Order of two Bloch levels at Γ in a simple cubic lattice with space group Pn3̄n

A particle in the infinite continuum has H = −∇² + V, with

V = −C₁ − 0.4 C₂
C₁ = cos 2x sin y sin z + cyclic
C₂ = sin 4x sin 2y cos z − sin 4x cos y sin 2z + cyclic

Lengths are in units of a/2π and energies of (2πħ/a)²/2m, for a cube of side a. Reciprocal vectors G = (h, j, l) have integer entries, and |G|² = h² + j² + l².

At Bloch vector k = (0, 0, 0), sector A is odd under (x, y, z) → (−x, y + π, z + π), (z + π, y + π, x + π) and (y + π, x + π, z + π). Sector B is even under (x + π, y + π, −z), and odd under (−y, −x, z + π) and (x + π, −y, z + π). Bound their lowest levels, E_A and E_B, and Δ = E_B − E_A. “+ cyclic” adds the two images, under x → y → z → x, of all the terms before it in its sum.

Bounds are rounded outwards (lower ones down, upper ones up), and each term in a sum's upper bound is rounded up. Percentages and bounds on Δ come from the printed numbers.

Term by term V ≥ −(1×3 + 0.4×6) = −5.4, and subdividing the cell proves V ≥ v = −1.51.

Sector A has symmetrized waves of kinetic energy 1, 3, 5, …, of which eight are needed.

function | kinetic energy t | mean square
f₁ = sin x + sin y + sin z | 1 | 3/2
f₂ = sin x sin y sin z | 3 | 1/8
f₃ = cos 2x sin y + cos 2x sin z + cyclic | 5 | 3/2
f₄ = cos 2x cos 2y sin z + cyclic | 9 | 3/8
f₅ = sin 3x sin y sin z + cyclic | 11 | 3/8
f₆ = cos 3x sin 2y cos z − cos 3x cos y sin 2z + cyclic | 14 | 3/4
f₇ = sin 4x cos 3y cos z − sin 4x cos y cos 3z + cyclic | 26 | 3/4
f₈ = cos 5x sin 2y cos z − cos 5x cos y sin 2z + cyclic | 30 | 3/4

C₁f₁ = −(3/2) f₂ + (1/2) f₃ − f₄ + (1/2) f₅
C₂f₁ = (1/2) f₆ − (1/2) f₇ − (1/2) f₈
Vf₁ = 1.5 f₂ − 0.5 f₃ + f₄ − 0.5 f₅ − 0.2 f₆ + 0.2 f₇ + 0.2 f₈

So f₁ has energy θ = 1, and squared couplings (after normalization) w₂ = 1.5²/12 = 0.1875, w₃ = 0.5² = 0.25, w₄ = 1²/4 = 0.25, w₅ = 0.5²/4 = 0.0625, w₆ = 0.2²/2 = 0.02, w₇ = 0.2²/2 = 0.02 and w₈ = 0.2²/2 = 0.02. W = V − v is nonnegative with mean 1.51 in f₁, so Cauchy–Schwarz gives W ≥ |Wf₁⟩⟨Wf₁|/⟨f₁, Wf₁⟩ (Aronszajn). This rank-one term lifts the lowest level of −∇² + v from −0.51 to at least E, for any E between that and the next level, 1.49, at which Σ w/(t + v − E) ≤ 1.51²/(E + 0.51) − 1.51. At E = 0.69 the left side is 0.1875/0.8 + 0.25/2.8 + 0.25/6.8 + 0.0625/8.8 + 0.02/11.8 + 0.02/23.8 + 0.02/27.8 ≤ 0.235 + 0.090 + 0.037 + 0.008 + 0.002 + 0.001 + 0.001 = 0.374 and the right is at least 0.39, so E_A ≥ 0.69. V averages 0 in f₂, so f₁ + u f₂ has energy (1 + 0.25 u + 0.25 u²)/(1 + (1/12) u²), and u = −0.72 gives E_A ≤ 0.92.

Sector B starts at t = 1, 3, 5, …, of which ten are needed.

function | t | mean square
g₁ = cos z | 1 | 1/2
g₂ = sin x sin y cos z | 3 | 1/8
g₃ = cos 2x sin y sin 2z + sin x cos 2y sin 2z | 9 | 1/4
g₄ = sin x sin y cos 3z | 11 | 1/8
g₅ = sin 2x cos y sin 3z − cos x sin 2y sin 3z | 14 | 1/4
g₆ = sin 4x cos y sin z − cos x sin 4y sin z | 18 | 1/4
g₇ = sin 4x sin 2y − sin 2x sin 4y | 20 | 1/2
g₈ = sin 4x sin 2y cos 2z − sin 2x sin 4y cos 2z | 24 | 1/4
g₉ = sin 4x cos y sin 3z − cos x sin 4y sin 3z | 26 | 1/4
g₁₀ = sin 2x cos y sin 5z − cos x sin 2y sin 5z | 30 | 1/4

C₁g₁ = (1/2) g₂ + (1/2) g₃ + (1/2) g₄
C₂g₁ = (1/2) g₅ − (1/2) g₆ + (1/2) g₇ + (1/2) g₈ − (1/2) g₉ + (1/2) g₁₀
Vg₁ = −0.5 g₂ − 0.5 g₃ − 0.5 g₄ − 0.2 g₅ + 0.2 g₆ − 0.2 g₇ − 0.2 g₈ + 0.2 g₉ − 0.2 g₁₀

Here θ = 1, and w₂ = 0.5²/4 = 0.0625, w₃ = 0.5²/2 = 0.125, w₄ = 0.5²/4 = 0.0625, w₅ = 0.2²/2 = 0.02, w₆ = 0.2²/2 = 0.02, w₇ = 0.2² = 0.04, w₈ = 0.2²/2 = 0.02, w₉ = 0.2²/2 = 0.02 and w₁₀ = 0.2²/2 = 0.02. Now W has mean 1.51, and E = 0.87 lies between −0.51 and 1.49. The sum is 0.0625/0.62 + 0.125/6.62 + 0.0625/8.62 + 0.02/11.62 + 0.02/15.62 + 0.04/17.62 + 0.02/21.62 + 0.02/23.62 + 0.02/27.62 ≤ 0.101 + 0.019 + 0.008 + 0.002 + 0.002 + 0.003 + 0.001 + 0.001 + 0.001 = 0.138, against 1.51²/1.38 − 1.51 ≥ 0.142, so E_B ≥ 0.87. V averages 0 in g₂, so g₁ + u g₂ has energy (1 − 0.25 u + 0.75 u²)/(1 + 0.25 u²), and u = 0.25 gives E_B ≤ 0.97.

So far −0.05 ≤ Δ ≤ 0.28, which leaves the order open. Now let P project on a sector's n functions of least kinetic energy, listed above or not. Ritz's upper bound ignores the rest. Schur's lower bound keeps the couplings to them, but lowers V to −1.51 among them. Aronszajn's lowers W = V + 1.51 ≥ 0 to WP(PWP)⁻¹PW, and also bounds the second level, which Temple's inequality needs.

sector | n | Ritz (upper) | Schur | Aronszajn | Temple | (upper − best lower)/splitting | time
A | 1 | 1.00 | 0.64 | 0.70 | −0.08 | 311% | 5 ms
A | 3 | 0.875 | 0.835 | 0.836 | 0.713 | 40% | 4 ms
A | 7 | 0.8461 | 0.8414 | 0.8414 | 0.8060 | 4.9% | 5 ms
A | 17 | 0.8429 | 0.8418 | 0.8418 | 0.8293 | 1.1% | 5 ms
A | 38 | 0.8418618 | 0.8418603 | 0.8418603 | 0.8418232 | 0.0016% | 9 ms
B | 1 | 1.00 | 0.86 | 0.87 | 0.37 | 135% | 4 ms
B | 4 | 0.969 | 0.932 | 0.933 | 0.794 | 37% | 4 ms
B | 9 | 0.952 | 0.936 | 0.936 | 0.851 | 17% | 5 ms
B | 20 | 0.9440 | 0.9379 | 0.9379 | 0.8844 | 6.3% | 9 ms
B | 44 | 0.93898 | 0.93833 | 0.93833 | 0.92995 | 0.67% | 18 ms
B | 97 | 0.9383647 | 0.9383633 | 0.9383633 | 0.9383261 | 0.0015% | 47 ms

Hence 0.0965015 ≤ Δ ≤ 0.0965044, and A is lower. Among all the levels at this k (uncertified), E_A is band 2 and E_B is shared by bands 5 to 7.

First-order perturbation theory gives Δ = 0, missing the splitting. Second order gives 1 − 0.1875/2 − 0.25/4 − 0.25/8 − 0.0625/10 − 0.02/13 − 0.02/25 − 0.02/29 ≈ 0.8032 for A, which is provably too low, by about 40% of |Δ|. For B it gives 1 − 0.0625/2 − 0.125/8 − 0.0625/10 − 0.02/13 − 0.02/17 − 0.04/19 − 0.02/23 − 0.02/25 − 0.02/29 ≈ 0.9397, which is provably too high, by about 1.4% of |Δ|.

Against E_A ≈ 0.841860 (from a more precise calculation), at n = 7 the Ritz value, 0.846096, is 0.004236 too high and the Schur bound, 0.841439, is 0.000421 too low. The omitted part of the state has mean kinetic energy 19 and mean potential 0.04 (uncertified), where the bound assumes −1.51. Giving every omitted function the least of their kinetic energies, 14, makes the Schur bound 0.838917, which multiplies its error by 7.0. Using the floor −5.4 instead makes the Schur bound 0.839807, which multiplies its error by 4.9.